A sum of squares for a multi-spin Ising model in a transverse field on a star with three arms

Each site has a spin ½ with Pauli matrices X, Y, Z, and a string is a product of these. Enclose the lowest eigenvalue E₀ of
  (a) H = −2Z₁Z₃Z₄ − 2Z₁Z₂Z₃ − 2Z₁Z₂Z₄ − X₁ − X₂ − X₃ − X₄
  (b) H = −Z₁Z₃Z₄ − Z₁Z₂Z₃ − Z₁Z₂Z₄ − X₁ − X₂ − X₃ − X₄

Bounds are rounded outwards (lower ones down, upper ones up). Unless stated otherwise, percentages come from the rounded numbers as printed.

(a) Giving each term its own lowest eigenvalue, E₀ ≥ −10. The aim is to write the energy as a constant plus squares A†A, whose means cannot be negative. H is unchanged by the site permutations (2 3 4) and (2 3). Average the ground state over the group that these generate, and write ≃ between operators that then have equal means. Then H ≃ −6Z₁Z₂Z₃ − X₁ − 3X₂. In A†A, two strings with real coefficients leave a cross term only if they commute, and a relative factor i reverses that. Take
  A₁ = 2 − 8Z₁Z₃Z₄ − 2Z₁Z₂Z₃ + 2Z₁ − iZ₁Z₂Y₃ + iY₁Z₂Z₄ + 4iZ₁Y₃Z₄ + 4Z₂Z₄
    A₁†A₁ = 110 − 48Z₁Z₃Z₄ − 72Z₁Z₂Z₃ + 8Z₁ + 40Z₂Z₄ − 32Z₃Z₄ − 16X₁Z₂Z₃ − 60X₃ − 8Z₂Z₃ − 4X₁Z₃Z₄ + 4X₁Z₂Z₄ + 16Z₁Z₂Z₄ ≃ 110 − 104Z₁Z₂Z₃ + 8Z₁ − 16X₁Z₂Z₃ − 60X₂
  A₂ = 5 − 4X₁ − 4Z₁ + 2iY₁ − 2iY₁Z₂Z₃ − 2iY₁Z₂Z₄ − 2iY₁Z₃Z₄
    A₂†A₂ = 73 − 56X₁ − 24Z₁ − 16Z₁Z₂Z₃ − 16Z₁Z₂Z₄ − 16Z₁Z₃Z₄ + 16X₁Z₂Z₃ + 16X₁Z₂Z₄ + 16X₁Z₃Z₄ ≃ 73 − 56X₁ − 24Z₁ − 48Z₁Z₂Z₃ + 48X₁Z₂Z₃
Let W = 3A₁†A₁ + A₂†A₂, and compare it with the energy term by term:
operator | coefficient in W | in 60H
Z₁Z₂Z₃ | 3·(−104) − 48 = −360 | −360
X₁ | −56 | −60
X₂ | 3·(−60) = −180 | −180
Z₁ | 3·8 − 24 = 0 | 0
X₁Z₂Z₃ | 3·(−16) + 48 = 0 | 0
1 | 3·110 + 73 = 403 | 0
So 60H ≃ W − 403 − 4X₁. As ⟨W⟩ ≥ 0 and no string's mean exceeds 1 in size, E₀ ≥ (−403 − 4)/60 = −407/60 ≥ −6.7834.

For an upper bound, take these blocks side by side (unnormalized, with Z = 1 on ↑):
  7|↑⟩ + |↓⟩ on site 1, with ⟨X₁⟩ = 7/25, ⟨Z₁⟩ = 24/25
  7|↑⟩ + |↓⟩ on site 2, with ⟨X₂⟩ = 7/25, ⟨Z₂⟩ = 24/25
  7|↑⟩ + |↓⟩ on site 3, with ⟨X₃⟩ = 7/25, ⟨Z₃⟩ = 24/25
  7|↑⟩ + |↓⟩ on site 4, with ⟨X₄⟩ = 7/25, ⟨Z₄⟩ = 24/25
A term's mean is the product of its parts' means in the blocks. This gives ⟨H⟩ = −2·(24/25)·(24/25)·(24/25) − 2·(24/25)·(24/25)·(24/25) − 2·(24/25)·(24/25)·(24/25) − 7/25 − 7/25 − 7/25 − 7/25 ≤ −6.4284.

Hence −6.7834 ≤ E₀ ≤ −6.4284, a gap of 5.5% of the trial energy's depth below the spectrum's mean (at 0). Numerically (uncertified) E₀ ≈ −6.6056, so the lower bound has 50% of the slack. Of the unrounded lower bound's slack in the ground state, in shares rounded to add up, the squares in turn hold 61%, 12%, and the leftover terms 27%.

(b) Term by term, E₀ ≥ −7. Average as before. Then H ≃ −3Z₁Z₂Z₃ − X₁ − 3X₂. Take
  A₁ = 2 − 9Z₁Z₃Z₄ + Z₁Z₂Z₄ + 2iY₁Z₃Z₄ + 6iZ₁Y₃Z₄ + 4Z₂Z₄
    A₁†A₁ = 142 − 36Z₁Z₃Z₄ + 4Z₁Z₂Z₄ + 16Z₂Z₄ − 18Z₂Z₃ − 36X₁ − 108X₃ − 72Z₁Z₂Z₃ + 4X₁Z₂Z₃ + 8Z₁ + 24X₁X₃ ≃ 142 − 104Z₁Z₂Z₃ − 2Z₂Z₃ − 36X₁ − 108X₂ + 4X₁Z₂Z₃ + 8Z₁ + 24X₁X₂
  A₂ = 4X₁ − 4X₂ + 2iY₁ + iY₁Z₃Z₄ − Z₂Z₄
    A₂†A₂ = 38 − 32X₁X₂ − 16Z₁ − 8Z₁Z₃Z₄ − 8X₁Z₂Z₄ + 4Z₃Z₄ ≃ 38 − 32X₁X₂ − 16Z₁ − 8Z₁Z₂Z₃ − 8X₁Z₂Z₃ + 4Z₂Z₃
Let W = 2A₁†A₁ + A₂†A₂:
operator | in W | in 72H
Z₁Z₂Z₃ | 2·(−104) − 8 = −216 | −216
X₁ | 2·(−36) = −72 | −72
X₂ | 2·(−108) = −216 | −216
Z₂Z₃ | 2·(−2) + 4 = 0 | 0
X₁Z₂Z₃ | 2·4 − 8 = 0 | 0
Z₁ | 2·8 − 16 = 0 | 0
X₁X₂ | 2·24 − 32 = 16 | 0
1 | 2·142 + 38 = 322 | 0
So 72H ≃ W − 322 − 16X₁X₂. Thus E₀ ≥ (−322 − 16)/72 = −169/36 ≥ −4.6945.

For an upper bound, start from the state with X₁ = X₂ = X₃ = X₄ = 1. With c = cos θ and s = sin θ, U = exp(iθG/2) has U†PU = cP + i·sPG if P anticommutes with G. Apply U in turn for
  G = Y₁Z₃Z₄, c₁ = 24/25, s₁ = 7/25
  G = Z₁Y₂Z₄, c₂ = 24/25, s₂ = 7/25
  G = Z₁Y₂Z₃, c₃ = 24/25, s₃ = 7/25
Only products of the fixed strings have nonzero means in the starting state, so ⟨Z₁Z₃Z₄⟩ = s₁ = 7/25, ⟨Z₁Z₂Z₃⟩ = c₂s₃ = 168/625, ⟨Z₁Z₂Z₄⟩ = s₂c₃ = 168/625, ⟨X₁⟩ = c₁c₂c₃ = 13824/15625, ⟨X₂⟩ = c₂c₃ = 576/625, ⟨X₃⟩ = c₁c₃ = 576/625, ⟨X₄⟩ = c₁c₂ = 576/625. This gives ⟨H⟩ = −7/25 − 168/625 − 168/625 − 13824/15625 − 576/625 − 576/625 − 576/625 ≤ −4.4671.

Hence −4.6945 ≤ E₀ ≤ −4.4671, a gap of 5.1% of the trial energy's depth below the spectrum's mean (at 0). Numerically E₀ ≈ −4.5580, so the lower bound has 60% of the slack. The squares hold 59%, 20%, and the leftover terms 21%.